Bosons at fillings 1/2, 3 and 10 of the lowest Landau level, with Yukawa repulsion

Spinless bosons on the infinite plane are confined to the lowest Landau level, with ν particles per flux quantum. Lengths are in magnetic lengths. The pair potential is v(r) = exp(−0.8r)/r, with transform v̂(k) = 2π/√(k² + 0.64). We bound ε, the least interaction energy per particle less the uniform mean field, in this projected model.

Bounds are rounded outwards: lower ones and their terms down, and upper ones (the trial states' energies) up. Gaps and percentages come from the printed numbers.

The guiding centres Rⱼ have a structure factor s = ⟨|Σⱼ exp(ik·Rⱼ)|²⟩/N ≥ 0, averaged over angles and without the mean density's peak. Write x = k² and [f] = ∫s f exp(−x/2) dx. A particle has on average aₘ = 2ν − 2(−1)ᵐ + [Lₘ] ≥ 0 partners of relative angular momentum m, with Laguerre's Lₘ(x). The statistics make aₘ = 0 for odd m. With U = v̂/(4π), ε = ε₀ + [U]/2, where ε₀ = −½∫U exp(−x/2) dx = −0.3657, rounded down. Since s ≥ 0, any W ≤ U has [W] ≤ [U]. A certificate is a W whose moment the constraints bound from below. Interval arithmetic proves each inequality for all x > 0.

ν = 1/2.
W = 0.307L₀ + 0.025L₁ = 0.332 − 0.025x ≤ U

x | 0.5 | 1 | 2 | 4 | 7 | 10 | 15
U | 0.4683 | 0.3904 | 0.3077 | 0.2321 | 0.1809 | 0.1533 | 0.1264
W | 0.3195 | 0.3070 | 0.2820 | 0.2320 | 0.1570 | 0.0820 | −0.0430

So [W] = 0.564 − 0.664ν + 0.307a₀, and ε ≥ −0.3657 + 0.1160 = −0.2497.

ν = 3.
W = −0.033L₁ + 0.006L₃ = −0.027 + 0.015x + 0.018x²/2 − 0.006x³/6 ≤ U

x | 0.5 | 1 | 2 | 4 | 7.4 | 10 | 15
U | 0.4683 | 0.3904 | 0.3077 | 0.2321 | 0.1763 | 0.1533 | 0.1264
W | −0.0174 | −0.0040 | 0.0310 | 0.1130 | 0.1716 | 0.0230 | −1.152

So [W] = 0.054 + 0.054ν, and ε ≥ −0.3657 + 0.1080 = −0.2577.

ν = 10. Use the same certificate.

So [W] = 0.054 + 0.054ν, and ε ≥ −0.3657 + 0.2970 = −0.0687.

From above, a condensate with one vortex in each cell of area 2π has ε = νΣU(G²) exp(−G²/2), over nonzero reciprocal vectors. The triangular lattice's first shells, of six each, have G² = 4π/√3 times 1, 3 and 4, where U = 0.1779, 0.1056 and 0.09181. The table sums all shells, unrounded. Laughlin's 1/p state has aₘ = 0 for m < p, so its energy is at most the largest that the constraints then allow.

State | ν = 1/2 | ν = 3 | ν = 10
triangular vortex lattice | 0.015 | 0.086 | 0.284
square vortex lattice | 0.017 | 0.102 | 0.339
Laughlin fluid | −0.188 (1/2) | – | –
domains of Laughlin's 1/2 and a vortex lattice | – | 0.219 (lattice at ν = 13/4) | –

Optimized lower bounds follow, first from the pair constraints up to a given m, and last with one group of them left out.

Constraints | ν = 1/2 | ν = 3 | ν = 10 | Time
s ≥ 0 alone | −0.366 | −0.366 | −0.366 | –
m ≤ 1 | −0.250 | −0.366 | −0.366 | 0.02 s
m ≤ 3 | −0.250 | −0.255 | −0.061 | 0.03 s
m ≤ 5 | −0.248 | −0.246 | −0.048 | 0.04 s
m ≤ 7 | −0.247 | −0.246 | −0.048 | 0.04 s
m ≤ 11 | −0.247 | −0.244 | −0.046 | 0.06 s
m ≤ 15 | −0.247 | −0.244 | −0.045 | 0.09 s
m ≤ 19 | −0.247 | −0.244 | −0.045 | 0.1 s
m ≤ 19 without the statistics' zeros | −0.250 | −0.366 | −0.366 | –
m ≤ 19 without aₘ ≥ 0 | −0.324 | −0.253 | −0.054 | –

With gaps relative to |ε₀|:
At ν = 1/2, −0.247 ≤ ε ≤ −0.188 (16%).
At ν = 3, −0.244 ≤ ε ≤ 0.086 (90%).
At ν = 10, −0.045 ≤ ε ≤ 0.284 (90%).

The first amplitudes at the relaxations' optima are uncertified, and 0 means under 0.0005.

m | 0 | 2 | 4 | 6
pseudopotential Vₘ | 0.433 | 0.0394 | 0.0119 | 0.00492
ν = 1/2: aₘ with pair constraints | 0 | 1.58 | 5.18 | 0
ν = 3: aₘ with pair constraints | 5.35 | 19.71 | 0 | 20.59
in the best trial state | 6.96 | 18.39 | 0 | 25.71
ν = 10: aₘ with pair constraints | 21.58 | 62.65 | 0 | 80.25
in the best trial state | 23.19 | 61.31 | 0 | 85.71